Uncertainty principles compared for a Coulomb-plus-cubic potential in two dimensions

(a) A particle in two dimensions has H = −∇² + V with V = r³/2 − 1/r (ħ²/2m = 1). E₀ is its lowest energy. Find which inequalities for the kinetic energy T bound E₀, and how well.
(b) As in (a), with V = r³/2 − 2/r.

Bounds are rounded outwards (lower ones down, upper ones up). Gaps and percentages come from the rounded numbers as printed.

(a) The ground state has no node, so work among radial states. Here ∇²ψ = ψ″ + ψ′/r, with weight r.

The radial field r^q has divergence (q + 1)r^(q − 1), so Cauchy–Schwarz gives 4T⟨r^(2q)⟩ ≥ (q + 1)²⟨r^(q − 1)⟩². The power means ⟨r^k⟩^(1/k) grow with k.

Hardy, q = −1. The constant vanishes in two dimensions, and V itself is unbounded below.

Coulomb, q = 0. With s = 1/⟨1/r⟩, T ≥ 1/(4s²), while ⟨r³⟩ ≥ s³ and ⟨1/r⟩ = 1/s. So ⟨H⟩ ≥ F = s³/2 − 1/s + 1/(4s²), and
  s²(F + 19/20) = s⁵/2 + 19s²/20 − s + 1/4 = (s − 1/2)²(s³/2 + s²/2 + 3s/8 + 19/64) + (289/320)(s − 15/34)² ≥ 0
gives E₀ ≥ −19/20 = −0.95.

Heisenberg, q = 1. With s = √⟨r²⟩, T ≥ 1/s². But ⟨1/r⟩ ≥ 1/s points the wrong way for −1/r, so the minimum of s³/2 − 1/s + 1/s², about 0.4830, is not shown to be a bound. Numerically it lies above E₀.

Sharing T. A share α holds off the attraction, as αT − ⟨1/r⟩ ≥ −1/α by q = 0, and the rest uses q = 1, with s = √⟨r²⟩ and T ≥ 1/s². The best share is near 0.78. For α = 3/4 the rest is at least F = s³/2 + 1/(4s²), and
  s²(F − 16/25) = s⁵/2 − 16s²/25 + 1/4 = (s − 4/5)²(s³/2 + 4s²/5 + 24s/25 + 48/125) + 53/12500 ≥ 0
gives E₀ ≥ −4/3 + 16/25 = −52/75 > −0.694.

Upper bound. The mean energy of any trial state is at least E₀. The state ψ = e^(−a²r²/2) has ⟨rⁿ⁺²⟩/⟨rⁿ⟩ = (n + 2)/(2a²) and ⟨r⟩ = √π/(2a), and kinetic energy a². So ⟨H⟩ = a² + 3√π/(8a³) − √π·a, which has a minimum near a = 1.27, and a = 4/3 gives E₀ ≤ 16/9 + 81√π/512 − 4√π/3 < −0.305.

A more flexible state does better. Take ψ = (1 + 3r/2)φ with φ = e^(−9r/4), so that ψ′/φ = −27r/8 − 3/4. Averaging over the normalized φ², ⟨rⁿ⁺¹⟩/⟨rⁿ⟩ = 2(n + 2)/9, so ⟨1/r⟩ = 9/2, ⟨r⟩ = 4/9, ⟨r²⟩ = 8/27, ⟨r³⟩ = 64/243, ⟨r⁴⟩ = 640/2187 and ⟨r⁵⟩ = 2560/6561. Then
  norm = ⟨9r²/4 + 3r + 1⟩ = 2/3 + 4/3 + 1 = 3
  kinetic = ⟨729r²/64 + 81r/16 + 9/16⟩ = 27/8 + 9/4 + 9/16 = 99/16
  potential = ⟨9r⁵/8 + 3r⁴/2 + r³/2 − 9r/4 − 3 − 1/r⟩ = 320/729 + 320/729 + 32/243 − 1 − 3 − 9/2 = −10921/1458
and E₀ ≤ (99/16 − 10921/1458)/3 < −0.434.

So −0.694 ≤ E₀ ≤ −0.434, a gap of 14% of the kinetic energy (1.83). Numerically (uncertified) E₀ ≈ −0.4757. On the same scale the lower bounds −0.950 and −0.694 miss it by 26% and 12%, and the upper bounds −0.305 and −0.434 by 9.3% and 2.3%.

(b) Hardy, q = −1. The constant vanishes in two dimensions, and V itself is unbounded below.

Coulomb, q = 0. With s = 1/⟨1/r⟩, T ≥ 1/(4s²), while ⟨r³⟩ ≥ s³ and ⟨1/r⟩ = 1/s. So ⟨H⟩ ≥ F = s³/2 − 2/s + 1/(4s²), and
  s²(F + 4) = s⁵/2 + 4s² − 2s + 1/4 = 4(s − 1/4)² + s⁵/2 ≥ 0
gives E₀ ≥ −4.

Heisenberg, q = 1. With s = √⟨r²⟩, T ≥ 1/s². But ⟨1/r⟩ ≥ 1/s points the wrong way for −2/r, so the minimum of s³/2 − 2/s + 1/s², about −0.6832, is not shown to be a bound. Numerically it lies above E₀.

Sharing T. A share α holds off the attraction, as αT − 2⟨1/r⟩ ≥ −4/α by q = 0, and the rest uses q = 1, with s = √⟨r²⟩ and T ≥ 1/s². The best share is near 0.98. For α = 29/30 the rest is at least F = s³/2 + 1/(30s²), and
  s²(F − 7/40) = s⁵/2 − 7s²/40 + 1/30 = s(s − 1/2)²(s²/2 + s/2 + 3/8) + (3/40)(s − 2/3)² + s/160 ≥ 0
gives E₀ ≥ −120/29 + 7/40 = −4597/1160 > −3.963.

Upper bound. The state ψ = e^(−ar) has ⟨rⁿ⁺¹⟩/⟨rⁿ⟩ = (n + 2)/(2a), and kinetic energy a². So ⟨H⟩ = a² + 3/(2a³) − 4a, which has a minimum near a = 2.11, and a = 11/5 gives E₀ ≤ 121/25 + 375/2662 − 44/5 < −3.819.

A more flexible state does better. Take ψ = (1 + 11r/12)φ with φ = e^(−11r/4), so that ψ′/φ = −121r/48 − 11/6. Averaging over the normalized φ², ⟨rⁿ⁺¹⟩/⟨rⁿ⟩ = 2(n + 2)/11, so ⟨1/r⟩ = 11/2, ⟨r⟩ = 4/11, ⟨r²⟩ = 24/121, ⟨r³⟩ = 192/1331, ⟨r⁴⟩ = 1920/14641 and ⟨r⁵⟩ = 23040/161051. Then
  norm = ⟨121r²/144 + 11r/6 + 1⟩ = 1/6 + 2/3 + 1 = 11/6
  kinetic = ⟨14641r²/2304 + 1331r/144 + 121/36⟩ = 121/96 + 121/36 + 121/36 = 2299/288
  potential = ⟨121r⁵/288 + 11r⁴/12 + r³/2 − 121r/72 − 11/3 − 2/r⟩ = 80/1331 + 160/1331 + 96/1331 − 11/18 − 11/3 − 11 = −359977/23958
and E₀ ≤ (2299/288 − 359977/23958)/(11/6) < −3.841.

So −3.963 ≤ E₀ ≤ −3.841, a gap of 2.8% of the kinetic energy (4.38). Numerically (uncertified) E₀ ≈ −3.8466. On the same scale the lower bounds −4.000 and −3.963 miss it by 3.5% and 2.7%, and the upper bounds −3.819 and −3.841 by 0.63% and 0.13%.